Ground-state bootstrap of a chain of quartic oscillators

On the whole of ℝ⁴, with ħ = 1, H = ½(p_x² + p_y² + p_z² + p_w²) + V and
  V = 0.5(x² + y² + z² + w²) + 0.25(x⁴ + y⁴ + z⁴ + w⁴) + 3[(x − y)² + (y − z)² + (z − w)²].
Bound the ground energy E₀ on both sides.

Bounds, including derived ones, are rounded outwards (lower ones down, upper ones up). Widths and growth factors come from the printed numbers, and keep two significant digits.

Expanded, V = 0.25x⁴ + 0.25y⁴ + 0.25z⁴ + 0.25w⁴ + 3.5x² − 6xy + 6.5y² − 6yz + 6.5z² − 6zw + 3.5w². The ground state is invariant under (x, y, z, w) → (−x, −y, −z, −w) and (x, y, z, w) → (w, z, y, x). The partial derivatives of V are
  V_x = x³ + 7x − 6y
  V_y = y³ − 6x + 13y − 6z
  V_z = z³ − 6y + 13z − 6w
  V_w = w³ − 6z + 7w
Stationarity, ⟨[H, O]⟩ = 0, gives
  O = xp_x: ⟨p_x²⟩ = ⟨x⁴⟩ + 7⟨x²⟩ − 6⟨xy⟩
  O = yp_y: ⟨p_y²⟩ = ⟨y⁴⟩ − 6⟨xy⟩ + 13⟨y²⟩ − 6⟨yz⟩
  O = xp_y − yp_x: −⟨x³y⟩ + ⟨xy³⟩ − 6⟨x²⟩ + 6⟨xy⟩ − 6⟨xz⟩ + 6⟨y²⟩ = 0
  O = xp_z − zp_x: −⟨x³z⟩ + ⟨xz³⟩ − 6⟨xy⟩ + 6⟨xz⟩ − 6⟨xw⟩ + 6⟨yz⟩ = 0
  O = yp_w − wp_y: −⟨y³w⟩ + ⟨yw³⟩ + 6⟨xw⟩ − 6⟨yz⟩ − 6⟨yw⟩ + 6⟨zw⟩ = 0
  O = zp_w − wp_z: −⟨z³w⟩ + ⟨zw³⟩ + 6⟨yw⟩ − 6⟨z²⟩ − 6⟨zw⟩ + 6⟨w²⟩ = 0
So E₀ = ⟨ε⟩, with ε = 0.75x⁴ + 0.75y⁴ + 0.75z⁴ + 0.75w⁴ + 7x² − 12xy + 13y² − 12yz + 13z² − 12zw + 7w².

Every state has ⟨O†O⟩ ≥ 0, and the ground state also has ⟨O†[H, O]⟩ ≥ 0, as O cannot lower its energy. For O = ∂_x + W, with a polynomial W, these are ⟨P⟩ ≥ 0 and ⟨N⟩ ≥ 0, where
  P = xV_x + W² − W_x, N = ½V_xx − 2WV_x + 0.5|∇W|², and likewise in the other variables.

From below:
  O = ∂_x + 2.46x − 1.07y − 0.193z − 0.084w: P₁ = x⁴ + 13.0516x² − 11.2644xy − 0.94956xz − 0.41328xw + 1.1449y² + 0.41302yz + 0.17976yw + 0.037249z² + 0.032424zw + 0.007056w² − 2.46
  O = ∂_y − 1.07x + 3.33y − 0.963z − 0.193w: P₂ = y⁴ + 1.1449x² − 13.1262xy + 2.06082xz + 0.41302xw + 24.0889y² − 12.41358yz − 1.28538yw + 0.927369z² + 0.371718zw + 0.037249w² − 3.33
  O = ∂_z − 0.193x − 0.963y + 3.33z − 1.07w: P₃ = z⁴ + 0.037249x² + 0.371718xy − 1.28538xz + 0.41302xw + 0.927369y² − 12.41358yz + 2.06082yw + 24.0889z² − 13.1262zw + 1.1449w² − 3.33
  O = ∂_w − 0.084x − 0.193y − 1.07z + 2.46w: P₄ = w⁴ + 0.007056x² + 0.032424xy + 0.17976xz − 0.41328xw + 0.037249y² + 0.41302yz − 0.94956yw + 1.1449z² − 11.2644zw + 13.0516w² − 2.46
  ε − 0.5P₁ − 0.5P₂ − 0.5P₃ − 0.5P₄ = 0.25x⁴ + 0.25y⁴ + 0.25z⁴ + 0.25w⁴ − 0.1204025x² − 0.006771xy − 0.00282xz + 0.00026xw − 0.099209y² + 0.00056yz − 0.00282yw − 0.099209z² − 0.006771zw − 0.1204025w² + 5.79
This is 5.734 plus a sum of squares, whose exact Gram matrix has size 11.
Hence E₀ ≥ 5.734.

Give weight 1 to x, y, z and w and weight 2 to each momentum. Both conditions, for all O up to a total weight, and stationarity, for products of two such O, form a semidefinite program in the moments. Its least and greatest ⟨H⟩ bound E₀, and its duals are checked exactly. The width between the bounds is relative to the zero-point energy, E₀ − min V ≈ 5.84.

constraints | free moments | lower | upper | width | seconds
⟨V⟩ with position moments only | 25 | 0 | none | — | 0.04
weight 2, without ⟨O†[H, O]⟩ ≥ 0 | 23 | 5.739 | none | — | 0.06
weight 2 (19 operators) | 23 | 5.739 | 5.97 | 0.040 | 0.09
weight 3 (55 operators) | 79 | 5.837076 | 5.8393 | 3.8×10⁻⁴ | 0.7
weight 4 (140 operators) | 209 | 5.83714699 | 5.8371488 | 3.1×10⁻⁷ | 17

Trial states give E₀ ≤ 6.331 (Hartree product) and E₀ ≤ 5.83714711 (15 oscillator states a variable). The bootstrap's upper bound passes the first at weight 2.

With constraints left out at weight 3, each bound's distance from the opposite end of the best interval, [5.83714699, 5.83714711], grows by the factor in brackets:

restriction | lower | upper
no O above weight 2 mixes variables | 5.8358 (×19) | 5.8431 (×2.8)
⟨O†O⟩ only without momenta | 4.24 (×22000) | 5.895 (×27)
⟨O†[H, O]⟩ ≥ 0 only to weight 2, stationarity kept | 5.739 (×1400) | 5.97 (×62)
⟨O†O⟩ only to weight 2 | 5.740 (×1400) | 5.97 (×62)
no O of weight 3 acts on x or w | 5.784 (×750) | 5.891 (×25)

The same constraints bound other means. The further columns are uncertified.

mean of | certified at weight 3 | a loose optimum at weight 2, without ⟨O†[H, O]⟩ ≥ 0 | Hartree product state
x² | [0.23220, 0.23301] | 0.25 | 0.18
y² | [0.19368, 0.19428] | 0.21 | 0.14
xy | [0.08386, 0.08451] | 0.100 | 0 within 10⁻⁴
yw | [0.04370, 0.04428] | 0.057 | 0 within 10⁻⁴
x⁴ | [0.1586, 0.1619] | 0.064 | 0.098
p_x² | [1.2827, 1.2841] | 1.23 | 1.37

The covariance of x and y is in [0.08386, 0.08451], so they are correlated. The variance of y is at least 0.193, so the dipole sum rule makes its polarizability at least 4 × 0.193² ≥ 0.148. The harmonic approximation min V + ½Σω, with min V ≈ 0 and ω ≈ 1, 2.12, 3.61, 4.64, gives 5.685, which is provably too low.